Weighted clusters for the spin-1/2 J–Q model on the rhombus-decorated CdSO₄ net, J = (1, 1), Q = 0.5

Spins 1/2 sit on the infinite CdSO₄ net with every bond replaced by two paths of two bonds. Its 3D cell has ten sites (A1, A2, B1 to B4, C1 to C4), and B1(−1,0,0) is B1 shifted by (−1,0,0) cells. Each cell's 16 bonds form two symmetry classes:
class 1, J₁ = 1: A1–B1, A1–B1(−1,0,0), A1–B4, A1–B4(1,0,0), A2–B2, A2–B2(0,−1,0), A2–B3, A2–B3(0,−1,0) (making one-dimensional strands)
class 2, J₂ = 1: A1–C1, A1–C2, A1–C3, A1–C4(0,0,1), A2–C1, A2–C2, A2–C3(0,0,−1), A2–C4 (making one-dimensional strands)
H = Σ J Sᵢ·Sⱼ − Q Σ R counts each bond once, with Q = 0.5 and ħ = 1. Each cell has a term R on the rings A1–B1–A1(1,0,0)–B4(1,0,0) and A2–B2–A2(0,1,0)–B3. On a ring 1–2–3–4, R = Π₁₂Π₃₄ + Π₁₄Π₂₃, with the singlet projector Πᵢⱼ = 1/4 − Sᵢ·Sⱼ. Bound the ground-state energy per site, e.

Bounds are rounded outwards (lower ones down, upper ones up). Gaps and percentages come from the printed numbers.

Let c₁, c₂ be the means of ⟨S·S⟩ over each class and r that of ⟨R⟩ over the rings. Then e = 0.8 c₁ + 0.8 c₂ − 0.1 r. One bond has S·S = −3/4, 1/4 at total spin 0, 1, with levels −0.75, 0.25. R lies between 0 and 3/2. Term by term, e ≥ −(9/5) × 0.75 = −1.3500.

Any state bounds e from above. These repeat a unit along the given cell vectors, perhaps with commuting or disjoint gates on top, so that interval arithmetic can evaluate them on the infinite lattice.
optimized unit | repeated by | e ≤
ten unentangled spins | (1,0,0) (0,1,0) (0,0,1) | −0.45 + 10⁻⁶
two 10-site clusters | (1,1,0) (1,0,−1) (1,−1,0) | −0.5255
two 10-site clusters joined by four 4-site gates | (1,1,0) (1,0,−1) (1,−1,0) | −0.5596

For Anderson's cluster bound, spread one cell's total couplings, 8 for c₁, 8 for c₂ and −1 for r, over the matching terms in a cluster, to make an operator W. Averaged over its symmetry copies, ⟨W⟩ = 10e in the ground state, so e ≥ λ/10 for its lowest eigenvalue λ. The weights can be tuned, and other terms added with weights that cancel over equivalent places, since neither changes that average. These are five of 35 clusters tried with tuned weights, each the best trade-off of bound and simplicity in its size range, except IV, picked as a weaker contrast:
I, a class-1 bond with six of its eight neighbours: A1, B1, B4(1,0,0), A1(1,0,0), B1(−1,0,0), B4, C1, C3
II, A1 with its eight neighbours and one further site: A1, B1(−1,0,0), C1, C3, B1, C2, C4(0,0,1), B4, B4(1,0,0), A1(−1,0,0)
III, A1 with its eight neighbours and four further sites: A1, B1, B4, B1(−1,0,0), B4(1,0,0), A1(1,0,0), A1(−1,0,0), C1, C2, C3, C4(0,0,1), A2, A2(0,0,1)
IV, B1 with its two neighbours and ten further sites: B1, A1, A1(1,0,0), B1(1,0,0), B1(−1,0,0), B4, B4(2,0,0), A1(−1,0,0), A1(2,0,0), C1, C3, C1(1,0,0), C3(1,0,0)
V, A1 with its eight neighbours and six further sites: A1, B1, B4, B1(−1,0,0), B4(1,0,0), A1(1,0,0), A1(−1,0,0), C1, C2, C3, C4(0,0,1), B1(1,0,0), B4(−1,0,0), B1(−2,0,0), B4(2,0,0)

The table has certified lower bounds on e, with the number of free weights in brackets. The gap is from a row's best bound to the best trial state's energy, relative to 0.5471, that state's depth below the infinite-temperature energy −0.0125.
cluster | sites | bonds by class | equal weights | tuned weights | added pair terms | added four-site terms | gap | seconds
I | 8 | 6+2 | −0.6915 | −0.6144 (5) | −0.6138 (11) | −0.6130 (56) | 9.8% | 0.4
II | 10 | 6+4 | −0.6324 | −0.5699 (2) | −0.5694 (5) | −0.5685 (50) | 1.6% | 0.6
III | 13 | 8+8 | −0.7097 | −0.5684 (2) | none free | none free | 1.6% | 0.9
IV | 13 | 10+4 | −0.7137 | −0.6342 (4) | −0.6312 (11) | −0.6283 (90) | 13% | 21
V | 15 | 12+4 | −0.6131 | −0.5680 (2) | −0.5656 (6) | not run | 1.1% | 6
On V, tuned weights close 84% of the gap from −0.6131 and added pair terms 4.5%. The 10 sites of II beat the 13 of IV by 0.0598.

Number the sites of II from 1 to 10. Each row's terms share its weight evenly.
for | terms | equal weight | mean in a ground state of that W | tuned weight
c₁ | 1–2, 1–8 | 8/3 | −0.301 | 3.9
c₁ | 1–5, 1–9 | 8/3 | −0.263 | 5.3
c₁ | 2–10, 8–10 | 8/3 | −0.495 | −1.2
c₂ | 1–3, 1–4, 1–6, 1–7 | 8 | −0.312 | 8
r | 10–2–1–8 | −1 | 1.002 | −1
Equal weights let c₁ be −0.495 on 2–10 but −0.263 on the equivalent 1–5. Tuning gives these two terms the weights −0.60 and 2.7, and both means become −0.329 in a mixture of the tuned W's lowest states. For total Sᶻ = 1, 2, 3, 4, 5, W's lowest levels are −5.6988, −5.6988, −5.6988, −5.6912, 4.0000, and no other sector goes below the least of them. With these rounded weights, interval Cholesky factorization proves W ≥ −5.6988, so e ≥ −0.5699.

That optimum still tells apart operators that the lattice makes equivalent. Added terms equalize the set below, the best of up to four tried, using one of the three further free weights.
added terms | mean beforehand | weight
S·S on 2–6, 2–7, 3–8, 4–8 | 0.246 | −3
S·S on 3–9, 4–9, 5–6, 5–7 | 0.249 | 3
The five earlier weights are now 4, 5.2, −1.2, 8, −1. With this rounding, W ≥ −5.6932, so e ≥ −0.5694, a gain of 0.0005.

The best lower bound is the table's entry for V with added pair terms, whose certificate isn't printed. So −0.5656 ≤ e ≤ −0.5596, which is 0.1096 to 0.1156 below the unentangled state's −0.45. Diagonalizing 20 sites with periods (1,1,0) (1,−1,0) (0,0,1) gives an uncertified −0.5637.
uncertified mean | optimum of cluster V | best trial state | difference × coefficient in e
c₁ | −0.3232 | −0.3236 | −0.0003
c₂ | −0.2943 | −0.2873 | 0.0056
r | 0.7152 | 0.7087 | 0.0007
The last column adds up to 0.0060, which is cluster V's gap.

Retuning cluster III, without added terms, at other values of Q gives these bounds, beside its uncertified means:
Q | e ≥ | c₁ | c₂ | r
−0.1 | −0.4874 | −0.31 | −0.32 | 0.63
0.1 | −0.5131 | −0.32 | −0.31 | 0.66
0.3 | −0.5401 | −0.32 | −0.30 | 0.69
0.7 | −0.5976 | −0.34 | −0.28 | 0.74
0.9 | −0.6278 | −0.34 | −0.27 | 0.76
1.3 | −0.6903 | −0.35 | −0.26 | 0.80
Used as a trial state at another Q, the original ground state has energy e + (−0.2 r)(Q − 0.5), which can't be below that row's bound. Since e ≤ −0.5596, Q = 1.3 gives r ≤ (−0.6903 + 0.5596)/(−0.16) ≤ 0.817 and Q = −0.1 gives r ≥ (−0.4874 + 0.5596)/0.12 ≥ 0.601.